BH⁵⁺ at a bond length of 0.5: a short moment bootstrap, with its complete proof

An electron moves around two fixed nuclei on the z axis: A, of charge 5, at z = −0.25, and B, of charge 1, at z = 0.25. The boron nucleus is A, not B. The electron's distances are a from A and b from B. E is the ground-state energy. In atomic units, without the constant Coulomb energy between A and B,
  H = −∇²/2 + V, with V = −5/a − 1/b.
A large variational calculation gives a computed E, which guides the searches but is not used in the proofs. The task is to bound E from both sides without a basis set, by a proof that can be checked by hand.

The configurations are |a − b| ≤ 0.5 ≤ a + b. Let c = (a² + b² − 0.25)/(2ab), the cosine of the angle between the directions to A and B. The lowest state is unique and has no nodes, so it is a function of a and b. With Δ = ∇²,
  |∇a|² = 1, |∇b|² = 1, ∇a·∇b = c, Δa = 2/a, Δb = 2/b.

Let ψ be the lowest state, ⟨X⟩ the mean of X with weight |ψ|², and g = ∇ ln ψ. For any function f, ⟨f(H − E)⟩ = 0, which after integrating by parts reads
  ⟨f|g|²/2 + f(V − E) − Δf/4⟩ = 0.
For any vector field Y, integrating by parts gives
  ⟨Y·g + div Y/2⟩ = 0,
where div(h∇v) = ∇h·∇v + hΔv. Here Y and ∇f must stay bounded near the charges, have no jumps, and grow at most like a power, so that no boundary term is left. The bootstrap keeps a few of these identities, forgets that they come from a wave function, and allows any probability distribution of the configuration and of g that satisfies them. The bound is the lowest energy of any allowed distribution. An identity that this distribution already satisfies can't improve it alone. One that it violates may not either, if other distributions tie with it. To prove a bound, add the identities with multipliers, so that f and Y become sums. Completing the square in g gives
  ⟨f(V − E) − Δf/4 + div Y/2 − |Y|²/(2f)⟩ ≤ 0, provided that f ≥ 0.
So if the function in these brackets is nowhere negative with E₀ in place of E, then (E − E₀)⟨f⟩ ≥ 0, and E ≥ E₀. “Proved” means that this was verified rigorously for all configurations by Bernstein subdivision. Proved bounds are rounded outwards, the window comes from the printed bounds, and its percentage is rounded up. Limits are for ε → 0⁺, and a vanishing probability can still add to a mean that is large there. The distributions are rounded, so they meet even the kept identities only to within about 3% of their terms.

Each round scans a list of 18 simple identities for single additions, taking each f with its matching Y. It also looks for groups, by adding all the identities up to some degree and, if they gain, dropping the least useful in turn. It sets aside additions that gain too little, are numerically doubtful, or would bring more than 6 new identities or 12 in all. Of the rest it keeps the one with the largest estimate of ln(old gap/new gap)/(n + 1), even if another has a better bound. Here n is the number of identities added, and the gap is to the computed E. Any other additions shown are picked afterwards, and only if their bounds are worse and don't nearly tie. The tests on the distributions also come afterwards, and play no part in the choice.

Start with (1), (2) and (3):
  (1) f = 1: ⟨|g|²⟩/2 − 5⟨1/a⟩ − ⟨1/b⟩ − E = 0.
  (2) Y = ∇a: ⟨∇a·g⟩ + ⟨1/a⟩ = 0.
  (3) Y = ∇b: ⟨∇b·g⟩ + ⟨1/b⟩ = 0.
With f = 1 and Y = 5∇a + ∇b, E ≥ −18 is proved.
The allowed distribution with the lowest energy is about this one (computed), which no wave function has:
  probability 1 at a = 0.5, b = 1 (on the axis, on the side of A), with g = −5∇a − ∇b
  probability 5ε at a = 0.5 + ε, b = ε (at B), with g = −5∇a − ∇b
  probability 4ε at a = ε, b = 0.5 + ε (at A), with g = −5∇a − ∇b

Round 1. Some of the candidate identities, tested on this distribution with E = −18:
  (4) f = a²: ⟨a²|g|²⟩/2 − 3/2 − ⟨a²/b⟩ − 5⟨a⟩ − E⟨a²⟩ = 0.
    Here the left side is 4.50 − 1.50 − 1.50 − 2.50 + 4.50 ≈ 3.50.
  (5) Y = a²∇a: ⟨a²∇a·g⟩ + 2⟨a⟩ = 0.
    Here the left side is −1.50 + 1.00 ≈ −0.50.
  (6) Y = a²∇b: ⟨a²∇b·g⟩ + ⟨a²/b⟩ + ⟨ac⟩ = 0.
    Here the left side is −1.50 + 1.50 + 0.50 ≈ 0.50.
  (7) f = b: ⟨b|g|²⟩/2 − ⟨1/b⟩/2 − 1 − 5⟨b/a⟩ − E⟨b⟩ = 0.
    Here the left side is 18.0 − 3.0 − 1.0 − 20.0 + 18.0 ≈ 12.0.
  (8) Y = b∇a: ⟨b∇a·g⟩ + ⟨b/a⟩ + ⟨c⟩/2 = 0.
    Here the left side is −6.00 + 4.00 + 0.50 ≈ −1.50.
  (9) Y = b∇b: ⟨b∇b·g⟩ + 3/2 = 0.
    Here the left side is −6.00 + 1.50 ≈ −4.50.
  (10) f = a: ⟨a|g|²⟩/2 − ⟨1/a⟩/2 − 5 − ⟨a/b⟩ − E⟨a⟩ = 0.
    Here the left side is 9.00 − 3.00 − 5.00 − 3.00 + 9.00 ≈ 7.00.
  (11) Y = a∇a: ⟨a∇a·g⟩ + 3/2 = 0.
    Here the left side is −3.00 + 1.50 ≈ −1.50.
  (12) Y = a∇b: ⟨a∇b·g⟩ + ⟨a/b⟩ + ⟨c⟩/2 = 0.
    Here the left side is −3.00 + 3.00 + 0.50 ≈ 0.50.
  (13) f = b²: ⟨b²|g|²⟩/2 − 3/2 − 5⟨b²/a⟩ − ⟨b⟩ − E⟨b²⟩ = 0.
    Here the left side is 18.0 − 1.5 − 15.0 − 1.0 + 18.0 ≈ 18.5.
  (14) Y = b²∇a: ⟨b²∇a·g⟩ + ⟨b²/a⟩ + ⟨bc⟩ = 0.
    Here the left side is −6.00 + 3.00 + 1.00 ≈ −2.00.
  (15) Y = b²∇b: ⟨b²∇b·g⟩ + 2⟨b⟩ = 0.
    Here the left side is −6.00 + 2.00 ≈ −4.00.
Adding identities to those kept so far would give (computed):
  (4), (5) and (6): E ≥ −15.0
  (10), (11) and (12): E ≥ −15.4
  (7), (8), (9) and (11): E ≥ −14.8
  (13), (14) and (15): E ≥ −15.8
Keep (7), (8), (9) and (11). Leaving one of them out would give, for example (computed):
  (7), (8) and (9) alone: E ≥ −15.3
  (7), (8) and (11) alone: E ≥ −15.1
With none left out, the optimum is near f = 1 + 3.11b and Y = (3.66 − 0.658a + 18.3b)∇a + (2.63 − 0.722b)∇b. To more digits, its bound is −14.78.
The search goes on, and adds identities in two more rounds. A short proof is then sought for each round in turn, from the last back, and this is the latest round that gives one. The best bound proved along the way, by Bernstein subdivision, is E ≥ −14.593, with f = 1 − 0.63a + 0.652b + 0.04b² and Y = (3.941 − 3.36a + 5.3b − 0.9b²)∇a + (1.018 − 1.08b + 0.7b²)∇b.

No short proof is found for E₀ = −14.8 or −14.9, so settle for E₀ = −15. Try larger and larger scales for the multipliers, rounding them to whole numbers one at a time and optimizing the rest again. The shortest proof found has f = 10 + 31b and Y = (37 − 7a + 181b)∇a + (27 − 7b)∇b. Then
  Δf = 62/b
  div Y = 74/a + 54/b − 42 + 362b/a + 181c
  |Y|² = (37 − 7a + 181b)² + (27 − 7b)² + 2c(27 − 7b)(37 − 7a + 181b)
  U = f(V − E₀) − Δf/4 + div Y/2 = −13/a + 1.5/b + 98 + 26b/a + 465b + 90.5c
No term of f is negative, so it remains to show that 2fU ≥ |Y|². Multiply by D = 8ab, which is positive:
  2DU = −181 + 24a − 208b + 724a² + 1568ab + 1140b² + 7440ab²
  D|Y|² = −1998 + 378a − 9256b + 7992a² + 16686ab + 10526b² − 1512a³ + 32880a²b + 102616ab² + 37024b³ + 784a³b − 30408a²b² + 262872ab³ − 10136b⁴
  N = D(2fU − |Y|²) = 188 − 138a + 1565b − 752a² − 262ab − 5574b² + 1512a³ − 10436a²b + 20392ab² − 1684b³ − 784a³b + 30408a²b² − 32232ab³ + 10136b⁴
Put a = v/2 + w and b = 1/2 − v/2 + w, with 0 ≤ v ≤ 1 and w ≥ 0. Then
  2N = 1004v + 1192w + 6390v² − 10944vw + 9384w² − 16349v³ + 33554v²w − 4476vw² + 23448w³ + 9195v⁴ − 25860v³w + 22352vw³ + 15056w⁴
    Its terms come closest to cancelling near v = 1, w = 0.097, so try simple squares, including some that are small there, and choose among them by linear programming:
    = 90(1 − v)²(10w − v)² + 4(10w − v)²(55w + 31v² + 50vw) + 398v(1 − 12w)²(1 − v)/3 + 100v²(5 − 6v)² + 11050v²w(1 − v) + 10(1 − v)²(261v + 1701v² + 74w² + 45v³ + 357v³w + 103v³w²)/3 + 2v²(1 − v²)(75v + 1790w + 103vw²) + 4w(1 − v)⁵(894 + 103w)/3 + 4v/3 + 8v²/3 + v³ + 1448w³ + 11v⁴ + 84v²w² + 2352vw³ + 15056w⁴ + 824v³w² + 2v⁵w
In the final forms, every term is a product of squares and of factors that are nonnegative in the allowed ranges, so N ≥ 0 everywhere, and E ≥ −15.

For an upper bound, try ψ = P exp(−S), with S = α(a + b) and P a polynomial. With the parameters optimized (computed), a constant polynomial gives −11.117. Add up to three more terms, one at a time, for as long as each closes at least 5% of the gap to the computed E and leaves the working short.
For the first of them, 13 candidates are tried. The best, and a few of those that do clearly worse, would give:
  b³: −14.333
  b⁴: −13.975
  a³: −11.272
  ab: −11.135
Keep b³.
The other 12 are tried for the next term, and are listed in the same way:
  (a + b)²: −14.333
  b: −14.402
  ab: −14.341
Keep b.
The other 11 are tried for the next term, and are listed in the same way:
  b²: −14.431
  (a − b)³: −14.415
  b⁴: −14.466
Keep b⁴.

Take S = 24(a + b)/5 and P = 1 + 9b³ + 7b + 57b⁴. By the variational principle E ≤ ⟨WP² + |∇P|²/2⟩/⟨P²⟩, where ⟨X⟩ is now the mean of X with weight exp(−2S). Here
  W = V + ΔS/2 − |∇S|²/2 = −1/(5a) + 19/(5b) − 576(1 + c)/25
  P² = 1 + 14b + 49b² + 18b³ + 240b⁴ + 798b⁵ + 81b⁶ + 1026b⁷ + 3249b⁸
  |∇P|²/2 = (7 + 27b² + 228b³)²/2
Put a = 0.25(λ + μ) and b = 0.25(λ − μ). The volume element is proportional to λ² − μ², with μ from −1 to 1 and λ from 1 to ∞. Every integrand is then a polynomial times exp(−kλ), and the integrals Aₙ of λⁿ exp(−kλ) obey Aₙ = A₀ + nAₙ₋₁/k.
With the exact means, ⟨P²⟩ ≈ 47.4209 and ⟨WP² + |∇P|²/2⟩ ≈ −685.900, which proves E ≤ −14.464.

Together, −15 ≤ E ≤ −14.464, a window of 0.536. The continuum starts at 0, so the state is bound, and the window is at most 3.8% of its binding energy.